Choosing moments to bound the energy of a C₁₁H₁₁ radical with one heptagon in the Pariser–Parr–Pople model

The molecule is C₁₁H₁₁, with the SMILES [CH2]C=C1C=CC=C(C=C)C=C1. Its 11 carbons, numbered in that order, have one π orbital each, and the 11 bonds are 1–2–…–9, 10–11, 3–11 and 7–10. The Hamiltonian is H = −t Σ hᵢⱼ + U Σ nᵢ↑nᵢ↓ + Σ Vᵢⱼ(nᵢ − 1)(nⱼ − 1), where hᵢⱼ = Σσ (c†ᵢσ cⱼσ + h.c.) hops along a bond. Here t = 2.4 eV and U = 11.26 eV. The geometry is idealized as flat, with bonds of 1.4 Å, regular rings, radial bonds from the rings and 120° angles in the chains; 1–2–3–11 and 10–7–8–9 are trans. The last sum has each pair of atoms once. At r Å apart, Vᵢⱼ is Ohno's form U/√(1 + (Ur/14.4)²) rounded to 0.01 eV, which at the shortest distances gives 7.59 eV at 1.40 Å, 5.35 eV at 2.37 Å and 5.25 eV at 2.425 Å.

E₀ is the lowest energy of this finite lattice model with 11 π electrons. Which of 10 families of constraints raise a lower bound on it most cheaply?

Bounds are rounded outwards (lower ones down, upper ones up). Unless stated otherwise, gaps and percentages come from the printed numbers.

The Hückel levels are −5.264, −4.234, −3.108, −2.400, −1.665, 0.708, 0.951, 2.400, 2.864, 4.800 and 4.948 eV, so 11 free electrons leave an open shell, with one in the orbital at 0.708 eV, at a total of −32.63 eV. With the interaction, the best determinant found gives E₀ ≤ −21.486 eV, and a Lanczos vector of spin 1/2 over 213,444 determinants gives E₀ ≤ −23.055 eV. Their difference, 1.569 eV, serves as the correlation energy.

A ground state chosen with total Sᶻ = ½ makes the matrix ⟨A†B⟩ positive semidefinite for A, B in any list of operators, and has ⟨A†(Σnᵢ − 11)⟩ = ⟨A†(Sᶻ − ½)⟩ = 0, so the least ⟨H⟩ under these conditions is a lower bound. The first list has 1, cᵢσ, nᵢ, nᵢ↑nᵢ↓, cᵢ↑cᵢ↓, the spins Sᵢ and their adjoints. Averaging over the symmetry (1↔9, 2↔8, 3↔7, 4↔6, 10↔11) leaves 393 unknown moments, and the bound is −32.524 eV. No state has the optimal moments found. They make atom 2 empty, single and double with probabilities p₀ = 0.000, p₁ = 1.000 and p₂ = 0.000, for which Cauchy–Schwarz limits √(⟨h₁₂⟩² + ⟨h₂₃⟩²) to √(8p₁)(√p₀ + √p₂) = 0.00, yet they have √(1.706² + 0.949²) = 1.95.

At atom 3 the equations of motion are
  [c₃↑, H] = −2.4c₂↑ − 2.4c₄↑ − 2.4c₁₁↑ + 11.26n₃↓c₃↑ + φc₃↑,
  [n₃↓c₃↑, H] = 11.26n₃↓c₃↑ + φn₃↓c₃↑ − 2.4(n₃↓c₂↑ − S⁻₃c₂↓ + c†₂↓c₃↑c₃↓) − 2.4(n₃↓c₄↑ − S⁻₃c₄↓ + c†₄↓c₃↑c₃↓) − 2.4(n₃↓c₁₁↑ − S⁻₃c₁₁↓ + c†₁₁↓c₃↑c₃↓),
where φ = 7.59(n₂ − 1) + 7.59(n₄ − 1) + 7.59(n₁₁ − 1) + 5.25(n₁ − 1) + … is the potential of the other atoms.
They suggest some of these 10 candidates, each taken together with adjoints, spin-rotated images and i ↔ j:
- Hubbard operators: nᵢ↓cᵢ↑ on the 11 atoms
- bond hops: c†ᵢσ cⱼσ′ on the 11 bonds
- spin-dressed electrons: Sᶻᵢcⱼ↑ + S⁻ᵢcⱼ↓ on the 11 bonds
- charge-dressed electrons: nᵢcⱼ↑ on the 11 bonds
- pair-dressed holes: c†ⱼ↓cᵢ↑cᵢ↓ on the 11 bonds
- spin-3/2 operators: S⁺ᵢcⱼ↓ on the 11 bonds
- exchange operators: Sᵢ·Sⱼ on the 11 bonds
- distant charge dressings: nᵢcₖ↑ on the 13 pairs i, k two bonds apart
- distant pairs: cᵢσ cₖσ′ on the 13 pairs i, k two bonds apart
- two-site density matrices: ρ ⪰ 0 on the 11 bonds

Each round tries every candidate left. The table gives the share of the remaining gap that it closes, and in brackets the moments that it adds. Of those that close at least 2% and a third of the round's largest share, the best per added moment is kept. A row ends when its family is kept, and too large means over 3500 moments. Nothing tried in round 5 reaches 2%, so we stop there. Figures for sets whose bounds aren't printed use unrounded values.

candidate | round 1 | round 2 | round 3 | round 4 | round 5
Hubbard operators | 52% (170)
bond hops | 80% (739) | 62% (717)
spin-dressed electrons | <0.1% (469) | 7% (633) | 15% (574) | 23% (935)
charge-dressed electrons | 41% (450) | 49% (614) | 16% (574)
pair-dressed holes | 31% (425) | 2% (601) | 9% (574) | 13% (935) | too large
spin-3/2 operators | <0.1% (687) | 0.3% (856) | 1% (777) | 2% (1138) | too large
exchange operators | 0% (180) | 0% (180) | 0.1% (290) | 0.3% (290) | 0.2% (251)
distant charge dressings | 2% (576) | 33% (758) | 10% (702) | 18% (1069) | too large
distant pairs | 1% (389) | 0% (363) | 0% (303) | 0% (303) | 0% (303)
two-site density matrices | 26% (34) | 7% (0) | 0.3% (0) | 1% (0) | 1% (0)

round | added | moments | largest block | seconds for the kept set | E₀ ≥ | gap/correlation energy
1 | Hubbard operators | 563 | 17 | 0.4 | −27.621 | 291%
2 | bond hops | 1280 | 39 | 4.6 | −24.782 | 110%
3 | charge-dressed electrons | 1854 | 39 | 7.8 | −24.514 | 93%
4 | spin-dressed electrons | 2789 | 39 | 17 | −24.179 | 72%

The distant charge dressings work together with the Hubbard operators: they raise the bound by 0.214 eV in round 1, but by 1.518 eV in round 2. Once the bond hops are in, the gain from charge-dressed electrons falls from 2.225 eV to 0.268 eV. Leaving one family out of the final set multiplies its gap by 1.27 (Hubbard operators), 1.66 (bond hops), 1.31 (charge-dressed electrons) and 1.30 (spin-dressed electrons).

Here are some uncertified moments of the optima found, beside the symmetry-averaged trial state's. Some spin correlations are left out.

moment | round 1 | round 2 | round 4 | trial state
⟨n₁⟩ | 1.008 | 1.002 | 1.003 | 1.017
⟨n₂⟩ | 1.014 | 1.002 | 1.005 | 1.005
⟨n₃⟩ | 0.998 | 1.001 | 1.002 | 1.038
⟨n₄⟩ | 0.987 | 0.996 | 0.994 | 0.928
⟨n₅⟩ | 1.001 | 1.001 | 1.003 | 1.062
⟨n₁₀⟩ | 0.992 | 0.997 | 0.996 | 0.981
⟨n₁↑n₁↓⟩ | 0.131 | 0.138 | 0.148 | 0.161
⟨n₂↑n₂↓⟩ | 0.201 | 0.182 | 0.183 | 0.187
⟨n₃↑n₃↓⟩ | 0.218 | 0.192 | 0.196 | 0.213
⟨n₄↑n₄↓⟩ | 0.172 | 0.163 | 0.168 | 0.158
⟨n₅↑n₅↓⟩ | 0.180 | 0.176 | 0.180 | 0.212
⟨n₁₀↑n₁₀↓⟩ | 0.165 | 0.166 | 0.172 | 0.177
⟨h₁₂⟩ | 1.567 | 1.553 | 1.607 | 1.648
⟨h₂₃⟩ | 0.994 | 0.941 | 0.875 | 0.833
⟨h₃₄⟩ | 1.113 | 1.107 | 1.094 | 1.245
⟨h₃,₁₁⟩ | 1.006 | 1.048 | 1.017 | 0.752
⟨h₄₅⟩ | 1.248 | 1.233 | 1.199 | 1.146
⟨h₁₀,₁₁⟩ | 1.376 | 1.340 | 1.317 | 1.580
⟨S₁·S₂⟩ | – | – | −0.392 | −0.405
⟨S₂·S₃⟩ | – | – | −0.131 | −0.114
⟨S₃·S₄⟩ | – | – | −0.196 | −0.230
⟨S₃·S₁₁⟩ | – | – | −0.172 | −0.072
⟨S₄·S₅⟩ | – | – | −0.241 | −0.200
⟨S₁₀·S₁₁⟩ | – | – | −0.278 | −0.352

With the multipliers checked in interval arithmetic, the families kept give −24.179 ≤ E₀ ≤ −23.055 eV. For the plain Hubbard model on the same graph, in units of t, here is the bracket with the first list and Hubbard operators, and the share of it that one more family closes.

model | Hubbard, U = 1t | Hubbard, U = 2t | Hubbard, U = 4t
E₀ ≤ | −11.082 | −9.007 | −6.135
E₀ ≥ | −11.323 | −9.611 | −7.186
bond hops | 2% | 3% | 4%
spin-dressed electrons | 50% | 49% | 49%
charge-dressed electrons | 19% | 16% | 16%
pair-dressed holes | 15% | 9% | 7%
spin-3/2 operators | 3% | 2% | 1%
exchange operators | 0% | 0% | 0%
distant charge dressings | 15% | 9% | 4%
distant pairs | 0% | 0% | 0%
two-site density matrices | 1% | 0.4% | 1%